Cluster expansion of a lattice gas on the square-kagome lattice: how to share the energy among clusters

The infinite square-kagome lattice has sites (−1,−1), (1,−1), (−1,1), (1,1) of type A and (3,0), (0,3) of type B, repeated with periods (6,0) and (0,6), with metric R² = x² + y². Each site has an occupation n = 0 or 1, and H = Σ V nᵢnⱼ + Σ W nᵢnⱼnₖ − Σ μ nᵢ, counting each pair once, with couplings labelled by symmetry class. W acts on every image of the triangle (1,−1), (3,0), (1,1) (2/3 per site).

class | R² | example | pairs per site
1 | 4 | (−1,1) to (1,1), A–A | 2/3
2 | 5 | (1,1) to (3,0), A–B | 4/3
3 | 8 | (−1,−1) to (1,1), A–A | 1/3

Bound the ground-state energy per site, E₀, for (V₁, V₂, V₃, W, μ) = (3, 1, 1, −1, 1), (3, 1, 1, 1, 4) and (8, 1, 2, 2, 3).

With spatial averages θ = ⟨n⟩, P = ⟨nᵢnⱼ⟩ and T = ⟨nᵢnⱼnₖ⟩, the energy per site is E = (2/3)V₁P₁ + (4/3)V₂P₂ + (1/3)V₃P₃ + (2/3)WT − (2/3)μθ_A − (1/3)μθ_B. If a cluster's energy ε averages to E over its symmetry images, then E₀ ≥ min ε. Equal shares divide each coefficient by the number of such terms in the cluster. Optimized shares, from a linear program, move weight between terms that are congruent under the lattice's symmetries. Consistent marginals also allow differences of congruent products that are not in H, which average to zero too. Every bound is checked exactly on all states. The clusters need not be nested, and a site's letter also stands for its value.

sites | cluster | terms in θ_A, θ_B, P₁, P₂, P₃, T | states up to symmetry
6 | a (−1,−1), b (1,−1), c (−3,0), d (3,0), e (−1,1), f (1,1) | 4, 2, 4, 4, 2, 2 | 24
8 | a (0,−3), b (−1,−1), c (1,−1), d (−3,0), e (3,0), f (−1,1), g (1,1), k (0,3) | 4, 4, 4, 8, 2, 4 | 51
9 | a (−1,−1), b (1,−1), c (5,−1), d (7,−1), e (3,0), f (−1,1), g (1,1), k (5,1), l (7,1) | 8, 1, 8, 4, 4, 2 | 152
11 | a (−1,−1), b (1,−1), c (5,−1), d (7,−1), e (−3,0), f (3,0), g (9,0), k (−1,1), l (1,1), m (5,1), o (7,1) | 8, 3, 8, 8, 4, 4 | 576

The 6-site cluster can be checked by hand. The table below lists its states up to symmetry, with their sums of the terms in θ_A, θ_B, P₁, P₂, P₃, T, and their energies.
For (3, 1, 1, −1, 1), equal shares for (θ_A, θ_B, P₁, P₂, P₃, T) are (−1/6, −1/6, 1/2, 1/3, 1/6, −1/3), which gives ε₁ ≥ −1/3.
For (3, 1, 1, 1, 4), equal shares are (−2/3, −2/3, 1/2, 1/3, 1/6, 1/3), which gives ε₂ ≥ −11/6.
For (8, 1, 2, 2, 3), equal shares are (−1/2, −1/2, 4/3, 1/3, 1/3, 2/3), which gives ε₃ ≥ −7/6.

abcdef | sums of its terms | 6ε₁ | 6ε₂ | 6ε₃
000000 | 0, 0, 0, 0, 0, 0 | 0 | 0 | 0
000001 | 1, 0, 0, 0, 0, 0 | −1 | −4 | −3
000011 | 2, 0, 1, 0, 0, 0 | 1 | −5 | 2
000100 | 0, 1, 0, 0, 0, 0 | −1 | −4 | −3
000101 | 1, 1, 0, 1, 0, 0 | 0 | −6 | −4
000110 | 1, 1, 0, 0, 0, 0 | −2 | −8 | −6
000111 | 2, 1, 1, 1, 0, 0 | 2 | −7 | 1
001100 | 0, 2, 0, 0, 0, 0 | −2 | −8 | −6
001101 | 1, 2, 0, 1, 0, 0 | −1 | −10 | −7
001111 | 2, 2, 1, 2, 0, 0 | 3 | −9 | 0
010001 | 2, 0, 1, 0, 0, 0 | 1 | −5 | 2
010010 | 2, 0, 0, 0, 1, 0 | −1 | −7 | −4
010011 | 3, 0, 2, 0, 1, 0 | 4 | −5 | 9
010101 | 2, 1, 1, 2, 0, 1 | 2 | −3 | 7
010110 | 2, 1, 0, 1, 1, 0 | 0 | −9 | −5
010111 | 3, 1, 2, 2, 1, 1 | 5 | −3 | 14
011001 | 2, 1, 1, 0, 0, 0 | 0 | −9 | −1
011011 | 3, 1, 2, 1, 1, 0 | 5 | −7 | 8
011101 | 2, 2, 1, 2, 0, 1 | 1 | −7 | 4
011110 | 2, 2, 0, 2, 1, 0 | 1 | −11 | −6
011111 | 3, 2, 2, 3, 1, 1 | 6 | −5 | 13
110011 | 4, 0, 4, 0, 2, 0 | 10 | −2 | 24
110111 | 4, 1, 4, 2, 2, 1 | 11 | 0 | 29
111111 | 4, 2, 4, 4, 2, 2 | 12 | 2 | 34

For (3, 1, 1, −1, 1), take vacancies on type A and particles on type B. Its moments (θ_A, θ_B, P₁, P₂, P₃, T) are (0, 1, 0, 0, 0, 0), so E₀ ≤ −1/3. The table gives a lowest state of each cluster under equal shares, and its lower bounds. Gaps, in brackets, are relative to the ordering energy (a uniformly random configuration’s energy minus this one’s), 1/3 + 1/3 = 2/3. Consistent marginals gain nothing over optimized shares on these clusters. An entry “same” repeats the bound to its left.

sites | lowest state | equal | optimized
6 | 000110 | −1/3 | same
8 | 00110001 | −1/3 | same
9 | 000011001 | −1/2 (25%) | −1/3
11 | 00001010110 | −7/18 (8.3%) | −1/3

So E₀ = −1/3. On 9 sites equal shares pick 000011001, which, averaged over the cluster's symmetries, gives ⟨b⟩ = 0 but ⟨a⟩ = 1/2, although these are congruent.

For (3, 1, 1, 1, 4), take vacancies only where x − y ≡ 1, 2 mod 3 (6-site cell). Its moments are (1/2, 1, 0, 1/2, 1/2, 0), so E₀ ≤ −11/6. Gaps, in brackets, are relative to the ordering energy, −1 + 11/6 = 5/6. Consistent marginals gain nothing over optimized shares on these clusters.

sites | lowest state | equal | optimized
6 | 011110 | −11/6 | same
8 | 10111101 | −11/6 | same
9 | 100111001 | −13/6 (40%) | −11/6
11 | 01011111010 | −11/6 | same

So E₀ = −11/6.

For (8, 1, 2, 2, 3), take particles only where x − y ≡ 2, 3 mod 6 (6-site cell). Its moments are (1/4, 1, 0, 1/4, 0, 0), so E₀ ≤ −7/6. Gaps, in brackets, are relative to the ordering energy, 1/2 + 7/6 = 5/3. Consistent marginals gain nothing over optimized shares on these clusters.

sites | lowest state | equal | optimized
6 | 001101 | −7/6 | same
8 | 10011011 | −7/6 | same
9 | 000011001 | −3/2 (20%) | −7/6
11 | 00001010110 | −7/6 | same

So E₀ = −7/6.

The linear programs for the two largest clusters took 0.06 s on 9 sites and 0.2 s on 11 sites.